A three-state model of the electric field gradient at O in nitrite, bounded by hand

Nitrite, NO₂⁻, lies in the yz plane, with z pointing from N along the bisector of its two equal bonds. It has N–O = 1.26 Å and ∠ONO = 116°. Take the Coulomb Hamiltonian Ĥ of 18 electrons (6 more are frozen) in 11 orbitals: 3a₁² 2b₂² 4a₁² 5a₁² 3b₂² 1b₁² 4b₂² 1a₂² 6a₁² of Hartree–Fock (RHF) in aug-cc-pVDZ, and the lowest 2 of the 3 virtual combinations closest to the STO-3G space. A is the electric field gradient at O, Σq(3x² − r²)/r⁵ over all other charges q, about that nucleus, averaged over the 2 such atoms (in a.u.).

Keep only the RHF determinant Φ and the normalized parts 1a₂² → 2b₁² of ĤΦ and 1b₁ → 2b₁ of AΦ. In that order, rounding defines a finite model. With rows separated by semicolons, the energy above Φ's, in 0.01 Eh, is
H = [0, 12, 0; 12, 77, 18; 0, 18, 57],
and A = 0.4236 + 0.01B, with
B = [0, 0, 145; 0, 86, 0; 145, 0, −29].
Enclose ⟨B⟩ in the lowest eigenvector ψ of H, whose eigenvalue is E₀. Bounds are rounded outwards.

The bounds on s² and 2sΔ, and the second proof's energy U, are rounded up before they are used. Widths and the percentage come from the printed numbers.

Without its first row and column, H has Gershgorin discs that start at 77 − 18 = 59 and 57 − 18 = 39. By interlacing, its second eigenvalue is at least β = 39. The discs of B give −174 ≤ B ≤ 145. A trial vector with mean energy U and variance σ² is within an angle of ψ whose sine s obeys s² ≤ σ²/(σ² + (β − U)²). If B has mean b and variance Δ² in it, splitting ψ along and across it gives b − 2sΔ − s²(b + 174) ≤ ⟨B⟩ ≤ b + 2sΔ + s²(145 − b).

Φ itself has U = b = 0, σ² = 12² = 144 and Δ² = 145² = 21025. So s² ≤ 144/(144 + 39²) ≈ 0.0865, 2sΔ ≤ 85.3, and ⟨B⟩ lies in [−101, 98].

First-order perturbation theory gives (1, −12/77, 0/57), and 20 times that rounds to v = (20, −3, 0). Then v·v = 409, Hv = (−36, 9, −54) and Bv = (0, −258, 2900), so U = −747/409 ≈ −1.82641, σ² = 4293/409 − U² ≈ 7.1606, b = 774/409 ≈ 1.892 and Δ² = 8476564/409 − b² ≈ 20720. So s² ≤ 7.1606/(7.1606 + 40.826²) ≈ 0.00428, 2sΔ ≤ 18.9, and ⟨B⟩ lies in [−18, 22].

Correcting each entry but the first by its residual over H_ii − U gives (20, −3 − 3.5/78.8, 54/58.8), and 5 times that rounds to v = (100, −15, 5). Then v·v = 10250, Hv = (−180, 135, 15) and Bv = (725, −1290, 14355), so U = −19950/10250 ≈ −1.94634, σ² = 50850/10250 − U² ≈ 1.1727, b = 163625/10250 ≈ 15.963 and Δ² = 208255750/10250 − b² ≈ 20060. So s² ≤ 1.1727/(1.1727 + 40.946²) ≈ 0.000699, 2sΔ ≤ 7.49, and ⟨B⟩ lies in [8, 24].

Correcting each entry but the first by its residual over H_ii − U gives (100, −15 − 105.8/78.9, 5 − 24.7/58.9), and 5 times that rounds to v = (500, −82, 23). Then v·v = 257253, Hv = (−984, 100, −165) and Bv = (3335, −7052, 71833), so U = −503995/257253 ≈ −1.9591414, σ² = 1005481/257253 − U² ≈ 0.070295, b = 3897923/257253 ≈ 15.152 and Δ² = 5220832818/257253 − b² ≈ 20060. So s² ≤ 0.070295/(0.070295 + 40.959²) ≈ 4.19×10⁻⁵, 2sΔ ≤ 1.84, and ⟨B⟩ lies in [13.3, 17.0].

A second proof needs no gap. If H + λB − L is positive, its mean in ψ gives λ⟨B⟩ ≥ L − E₀ ≥ L − U, with U = −1.9591 from the last v. Each L is just under the lowest eigenvalue of H + λB, found numerically, at the best of 12 round λ of each sign. For λ = 0.002 and L = −1.9293 that matrix is [1.9293, 12, 0.29; 12, 79.1013, 18; 0.29, 18, 58.8713]. Eliminating from the last row up, exactly but shown rounded, leaves [1.92787, 11.91133; 11.91133, 73.59777], and finally 1.92787 − 11.91133²/73.59777 ≈ 0.0001. All pivots are positive, so ⟨B⟩ ≥ (−1.9293 + 1.9591)/0.002 = 14.9.

For λ = −0.002 and L = −1.9941 that matrix is [1.9941, 12, −0.29; 12, 78.8221, 18; −0.29, 18, 59.0521]. Eliminating from the last row up, exactly but shown rounded, leaves [1.99268, 12.0884; 12.0884, 73.33542], and finally 1.99268 − 12.0884²/73.33542 ≈ 6×10⁻⁵. All pivots are positive, so ⟨B⟩ ≤ (−1.9941 + 1.9591)/(−0.002) = 17.5.

The second proof's interval is 1.4 times narrower than the first proof's best. Together they put ⟨B⟩ in [14.9, 17], and this model's ⟨A⟩ in [0.5726, 0.5936] a.u. Diagonalization (uncertified) gives E₀ = −1.9601, a second eigenvalue of 47.2 against β = 39, and ⟨B⟩ = 16.211, of whose size the width is 13%. With all ¹A₁ states of these orbitals, ⟨A⟩ would be 0.610; the bounds cover neither the truncation nor the rounding.